Rydberg blockade on a 15-site patch of the square lattice, at detuning Δ = 4

15 atoms sit on a square grid of spacing 1 (dots are empty):
  .  .  1  2
  3  4  5  6
  7  8  9  .
 10 11 12 13
  .  . 14 15
A radius of 1.6 blockades 36 pairs. No such pair may be doubly excited. In units of half the Rabi frequency, H = −Σ σˣᵢ − Δk on the allowed configurations, where k counts excited atoms and Δ = 4. Bound the lowest energy E₀.

Bounds, including those on Hψ/ψ, ⟨k⟩ and the cliques' levels, are rounded outwards (lower ones down, upper ones up). Widths come from the printed bounds.

Keeping the blockade only inside the cliques {1,2,5,6}, {3,4}, {7,8,10,11}, {9}, {12,13,14,15} enlarges the space, which can only lower the energy. Each clique is then a superatom whose drive grows as √size, with lowest level −(4 + √(16 + 4×4))/2 > −4.829, −(4 + √(16 + 4×2))/2 > −4.45 and −(4 + √(16 + 4×1))/2 > −4.237, so E₀ ≥ −3×4.829 − 4.45 − 4.237 = −23.174.

Off-diagonal elements are ≤ 0, so E₀ ≥ min Hψ/ψ for any ψ > 0 (Barta). The N(k) configurations with k excitations leave at most F(k) atoms free to be excited. Take ψ = 1.54ᵏ. Then Hψ/ψ (last column) is lowest for an excited set that leaves the most free:
k | N | such a set | its free atoms | F | −k/1.54 − 4k − 1.54F ≥
0 | 1 | {} | {1…15} | 15 | −23.1
1 | 15 | {2} | {3,4,7…15} | 11 | −21.59
2 | 69 | {3,10} | {1,2,5,6,9,12,13,14,15} | 9 | −23.16
3 | 114 | {1,3,10} | {9,12,13,14,15} | 5 | −21.65
4 | 52 | {1,3,9,10} | {14,15} | 2 | −21.68
5 | 4 | {1,3,9,10,14} | {} | 0 | −23.25
So this ψ gives E₀ ≥ −23.25. From above, ψ = 9.4ᵏ weights the rows by N×88.36ᵏ, mostly k = 4 (12.8%) and k = 5 (86.9%). The unrounded weights give ⟨k⟩ ≥ 4.865, so E₀ ≤ −(4 + 2/9.4)⟨k⟩ ≤ −20.49.

Now let ψ be any function of k. Barta gives E₀ ≥ −22.46 if every ratio r(k) = ψ(k+1)/ψ(k) has F(k)r(k) ≤ 22.46 − 4k − k/r(k−1). Rounding each down:
  r(0) = 22.46/15 → 1.497
  r(1) = (22.46 − 4 − 1/1.497)/11 → 1.617
  r(2) = (22.46 − 8 − 2/1.617)/9 → 1.469
  r(3) = (22.46 − 12 − 3/1.469)/5 → 1.683
  r(4) = (22.46 − 16 − 4/1.683)/2 → 2.041
and finally 22.46 − 20 − 5/2.041 ≈ 0.010 ≥ 0. This is a tridiagonal eigenproblem with squared off-diagonals (k+1)F(k) = 15, 22, 27, 20, 10. Rayleigh's upper bound replaces F(k) by its mean (k+1)N(k+1)/N(k), giving 15, 2²×69/15 ≈ 18.4, 3²×114/69 ≈ 14.9, 4²×52/114 ≈ 7.30, 5²×4/52 ≈ 1.92.

Or each excited atom brings its own factor:
atoms | neighbours | factor | true occupation ≈
2, 15 | 2: {1,5,6} | 2.08 | 0.45
3, 10 | 3: {4,7,8} | 3.4 | 0.95
1, 14 | 1: {2,4,5,6} | 2.08 | 0.45
6, 13 | 6: {1,2,5,9} | 0.65 | 0.0003
7 | 7: {3,4,8,10,11} | 0.22 | 0.0001
4, 11 | 4: {1,3,5,7,8,9} | 0.72 | 0.0001
5, 12 | 5: {1,2,4,6,8,9} | 0.38 | 0.0003
9 | 9: {4,5,6,8,11,12,13} | 2.94 | 0.94
8 | 8: {3,4,5,7,9,10,11,12} | 0.15 | <0.0001
Of the 255 configurations, none is worse than the first of these three:
  none excited, all free: −4×2.08 − 2×3.4 − 2×0.72 − 2×0.38 − 2×0.65 − 0.22 − 0.15 − 2.94 ≥ −21.930
  {3,10} excited, {1,2,5,6,9,12,13,14,15} free: −8 − 2/3.4 − 4×2.08 − 2×0.38 − 2×0.65 − 2.94 ≥ −21.909
  {2,3,9,10,15} excited, none free: −20 − 2/2.08 − 2/3.4 − 1/2.94 ≥ −21.890
So E₀ ≥ −21.930, against −23.25 with one factor.

Barta's and Rayleigh's bounds, each optimized separately, with parameters counted after symmetry and widths relative to the 1.613 that driving provably gains below −20:
  ψ(k), from the two tridiagonal eigenvalues (5 parameters): [−22.4536, −20.5439], 118%
  a factor per excited atom (9 parameters): [−21.8911, −21.6127], 17%
  × a function of k (13 parameters): [−21.6580, −21.6128], 2.8%
  × a factor per free atom (20 parameters): [−21.6161, −21.6130], 0.19%
  × pair factors at distance 2 in the blockade graph (38 parameters): [−21.6142, −21.6130], 0.074%
  eigenvector (all 255 configurations): [−21.6131, −21.6130]

Eigenvectors also give E₀ ≥ −20.4548 at Δ = 3.75 and −22.7804 at 4.25. By concavity in Δ, the ground state's ⟨k⟩ lies between 4(21.613 − 20.4548) = 4.6328 and 4(22.7804 − 21.613) = 4.6696. So a measurement finds one of the 4 maximum independent sets with probability ≥ ⟨k⟩ − 4 ≥ 0.6328 (numerically 0.70).